6 + 6 unequal charges on the sphere S³ with the Riesz repulsion 1/r²

12 classical particles lie on the unit sphere in ℝ⁴: 6 of kind A with charge q = 1 and 6 of kind B with charge q = 2. A pair at chord distance r has the energy qq′ times 1/r². Enclose the lowest total energy E₀.

Bounds are rounded outwards (lower ones down, upper ones up). Unless stated otherwise, gaps come from the printed bounds.

With t = x·y = 1 − r²/2, two unit charges have f(t) = 1/(2 − 2t). The zonal polynomials of S³ are P₁ = t, P₂ = (4t² − 1)/3, P₃ = 2t³ − t, P₄ = (16t⁴ − 12t² + 1)/5, … By the addition theorem, Σ_ij z_i z_j P_k(t_ij) ≥ 0 for any weights z.

First take z = q. Then any h = Σ c_k P_k ≤ f with c₁, c₂, … ≥ 0 gives E₀ ≥ [324c₀ − 30h(1)]/2, as Σq = 18 and Σq² = 30. That is the Delsarte–Yudin problem for M = 54/5 ≈ 10.8 equal particles. If their low multipoles vanished, a particle's partners would have Σ t^j = M⟨t^j⟩ − 1, with the uniform average ⟨t^j⟩, that is −1, 1.7, −1, 0.35, … The best h of degree m touches f at the nodes t of their Gauss or Radau rule, with weights w, and proves 15 Σ w f. The table uses the unrounded t and w.
m | t (w) | f(t) | lower bound
1 | −0.102 (9.8) | 0.4537 | 66.69
2 | −1 (1.65), 0.080 (8.15) | 0.2500, 0.5432 | 72.60
3 | −0.692 (3.13), 0.174 (6.67) | 0.2956, 0.6057 | 74.481

A single h touches f at the same t for all pairs, whatever their charges. Instead give pairs of the kinds a and b their own h_ab = c_ab + Σ G_k[a, b] P_k ≤ f. If the matrices G_k are positive semidefinite, each multipole term T_k = ½ Σ_ij q_i q_j G_k[a_i, a_j] P_k(t_ij) is nonnegative, and E is a constant plus Σ_pairs qq′(f − h_ab) + Σ T_k. A certificate of degree 3, checked in interval arithmetic, is
h_AA = 0.6574 + 0.7848 P₁ + 0.5599 P₂ + 0.2606 P₃
h_AB = 0.63508 + 0.6853 P₁ + 0.4261 P₂ + 0.1526 P₃
h_BB = 0.60784 + 0.5985 P₁ + 0.3243 P₂ + 0.0894 P₃
The G_k pass an exact positivity test, with determinants 6.7×10⁻⁵, 1.4×10⁻⁵, 1.1×10⁻⁵. The constant is qq′c_ab for each pair, less ½q² Σ_k G_k[a, a] for each particle:
E₀ ≥ 15 × 0.6574 + 72 × 0.63508 + 60 × 0.60784 − 3 × 1.6053 − 12 × 1.0122 = 75.09486.

Semidefinite programs give the best certificates. The middle columns are the dual optimum's nearest shell with at least 0.05 partners, as t (partners), and are uncertified.
degree | A around A | A around B | B around B | lower bound | seconds
1 | −0.023 (5) | −0.082 (6) | −0.145 (5) | 66.79 | 0.07
2 | 0.206 (4.7) | 0.112 (4.56) | 0.005 (4.5) | 72.85 | 0.09
3 | 0.39 (2.08) | 0.229 (4.43) | 0.049 (3.48) | 75.097 | 0.1
4 | 0.39 (2.08) | 0.229 (4.43) | 0.049 (3.47) | 75.097 | 0.1
7 | 0.39 (2.08) | 0.229 (4.43) | 0.049 (3.47) | 75.097 | 0.2
14 | 0.39 (2.08) | 0.229 (4.43) | 0.049 (3.47) | 75.097 | 0.4

The best of 800 numerical descents has its nearest pairs in these ranges (up to four in a row).
pairs | t (partners) | energy of all such pairs
A around A | 0.46 (1.33), 0.32 (0.33), −0.07 (0.67), −0.55 (2.67) | 7.971
A around B | 0.33 to 0.19 (4.33), −0.7 (1.33), −0.78 (0.33) | 40.542
B around B | 0.09 (1.33), −0.08 (2.67), −0.82 to −0.85 (1) | 26.844
So 75.097 ≤ E₀ ≤ 75.357. Relative to the correlation energy (the 71.64 saved over random positions), the gap is 1.2% with a single h of degree 3, and with matrices 12% at degree 1, 3.5% at 2, 0.36% at 3, 0.36% at 4, 0.36% at 7 and 0.36% at 14.

From unrounded values, the last gap comes from f − h on AA pairs (36%), f − h on AB pairs (26%), f − h on BB pairs (19%), T₂ (18%) and other terms, each no larger (1% in all). In the degree-14 certificate, the top eigenvectors of G₁, G₂, …, times the charges, weight a B 1.75, 1.52, 1.17 times as much as an A, against the charge ratio 2.